Rydberg blockade on a 20-site patch of the triangular lattice, at detuning Δ = 1

20 atoms sit on a triangular grid of spacing 1 (dots are empty):
   .   1   2   3
 4   5   6   7   8
   9  10  11  12
13  14  15  16  17
   .  18  19  20
A radius of 1.3 blockades 43 pairs. No such pair may be doubly excited. In units of half the Rabi frequency, H = −Σ σˣᵢ − Δk on the allowed configurations, where k counts excited atoms and Δ = 1. Bound the lowest energy E₀.

Bounds, including those on Hψ/ψ, ⟨k⟩ and the cliques' levels, are rounded outwards (lower ones down, upper ones up). Widths come from the printed bounds.

Keeping the blockade only inside the cliques {1,2,6}, {3,7,8}, {4,5}, {9,13,14}, {10,11,15}, {12,17}, {16,19,20}, {18} enlarges the space, which can only lower the energy. Each clique is then a superatom whose drive grows as √size, with lowest level −(1 + √(1 + 4×3))/2 > −2.303, −(1 + √(1 + 4×2))/2 = −2 and −(1 + √(1 + 4×1))/2 > −1.619, so E₀ ≥ −5×2.303 − 2×2 − 1.619 = −17.134.

Off-diagonal elements are ≤ 0, so E₀ ≥ min Hψ/ψ for any ψ > 0 (Barta). The N(k) configurations with k excitations leave at most F(k) atoms free to be excited. Take ψ = 0.86ᵏ. Then Hψ/ψ (last column) is lowest for an excited set that leaves the most free:
k | N | such a set | its free atoms | F | −k/0.86 − k − 0.86F ≥
0 | 1 | {} | {1…20} | 20 | −17.2
1 | 20 | {4} | {1,2,3,6,7,8,10…20} | 17 | −16.79
2 | 147 | {4,13} | {1,2,3,6,7,8,10,11,12,15…20} | 15 | −17.23
3 | 504 | {1,4,13} | {3,7,8,10,11,12,15…20} | 12 | −16.81
4 | 850 | {1,3,4,13} | {10,11,12,15…20} | 9 | −16.4
5 | 699 | {1,4,10,13,18} | {3,7,8,12,16,17,20} | 7 | −16.84
6 | 270 | {1,3,4,10,13,18} | {12,16,17,20} | 4 | −16.42
7 | 44 | {1,3,4,10,12,13,18} | {20} | 1 | −16
8 | 1 | {1,3,4,10,12,13,18,20} | {} | 0 | −17.31
So this ψ gives E₀ ≥ −17.31. From above, ψ = 0.9ᵏ weights the rows by N×0.81ᵏ ≈ 1, 16.2, 96.4, 268, 366, 244, 76.3, 10.1, 0.185. The unrounded weights give ⟨k⟩ ≥ 3.920, so E₀ ≤ −(1 + 2/0.9)⟨k⟩ ≤ −12.63.

Now let ψ be any function of k. Barta gives E₀ ≥ −16.57 if every ratio r(k) = ψ(k+1)/ψ(k) has F(k)r(k) ≤ 16.57 − k − k/r(k−1). Rounding each down:
  r(0) = 16.57/20 → 0.8285
  r(1) = (16.57 − 1 − 1/0.8285)/17 → 0.8448
  r(2) = (16.57 − 2 − 2/0.8448)/15 → 0.8135
  r(3) = (16.57 − 3 − 3/0.8135)/12 → 0.8235
  r(4) = (16.57 − 4 − 4/0.8235)/9 → 0.8569
  r(5) = (16.57 − 5 − 5/0.8569)/7 → 0.8192
  r(6) = (16.57 − 6 − 6/0.8192)/4 → 0.8114
  r(7) = (16.57 − 7 − 7/0.8114)/1 → 0.9429
and finally 16.57 − 8 − 8/0.9429 ≈ 0.086 ≥ 0. This is a tridiagonal eigenproblem with squared off-diagonals (k+1)F(k) = 20, 34, 45, 48, 45, 42, 28, 8. Rayleigh's upper bound replaces F(k) by its mean (k+1)N(k+1)/N(k), giving 20, 2²×147/20 ≈ 29.4, 3²×504/147 ≈ 30.9, 4²×850/504 ≈ 27.0, 5²×699/850 ≈ 20.6, 6²×270/699 ≈ 13.9, 7²×44/270 ≈ 7.99, 8²×1/44 ≈ 1.45.

Or each excited atom brings its own factor:
atoms | neighbours | factor | true occupation ≈
4, 13 | 4: {5,9} | 1.06 | 0.68
1, 18 | 1: {2,5,6} | 1 | 0.53
3, 20 | 3: {2,7,8} | 1 | 0.37
8, 17 | 8: {3,7,12} | 0.78 | 0.19
2, 19 | 2: {1,3,6,7} | 0.78 | 0.09
5, 14 | 5: {1,4,6,9,10} | 0.78 | 0.01
9 | 9: {4,5,10,13,14} | 0.35 | 0.01
12 | 12: {7,8,11,16,17} | 1 | 0.25
6, 15 | 6: {1,2,5,7,10,11} | 0.5 | 0.03
7, 16 | 7: {2,3,6,8,11,12} | 0.5 | 0.05
10 | 10: {5,6,9,11,14,15} | 1 | 0.45
11 | 11: {6,7,10,12,15,16} | 0.78 | 0.11
Of the 2536 configurations, none is worse than the first of these three:
  {2,5,8,11,14,17,19} excited, none free: −7 − 7/0.78 ≥ −15.975
  none excited, all free: −6×1 − 7×0.78 − 2×1.06 − 4×0.5 − 0.35 ≥ −15.930
  {3,4,6,12,13,15,20} excited, none free: −7 − 3/1 − 2/1.06 − 2/0.5 ≥ −15.887
So E₀ ≥ −15.975, against −17.31 with one factor.

Barta's and Rayleigh's bounds, each optimized separately, with parameters counted after symmetry and widths relative to the 5.6024 that driving provably gains below −8:
  ψ(k), from the two tridiagonal eigenvalues (8 parameters): [−16.5688, −12.7222], 69%
  a factor per excited atom (12 parameters, 0.1 s): [−15.9195, −13.5106], 43%
  × a function of k (19 parameters, 0.1 s): [−15.0548, −13.5232], 27%
  × a factor per free atom (30 parameters, 0.4 s): [−14.0277, −13.5898], 7.8%
  × pair factors at distance 2 in the blockade graph (60 parameters, 1 s): [−13.8348, −13.5943], 4.3%
  eigenvector (all 2536 configurations): [−13.6025, −13.6024]

Eigenvectors also give E₀ ≥ −12.4913 at Δ = 0.75 and −14.8511 at 1.25. By concavity in Δ, the ground state's ⟨k⟩ lies between 4(13.6024 − 12.4913) = 4.4444 and 4(14.8511 − 13.6024) = 4.9948.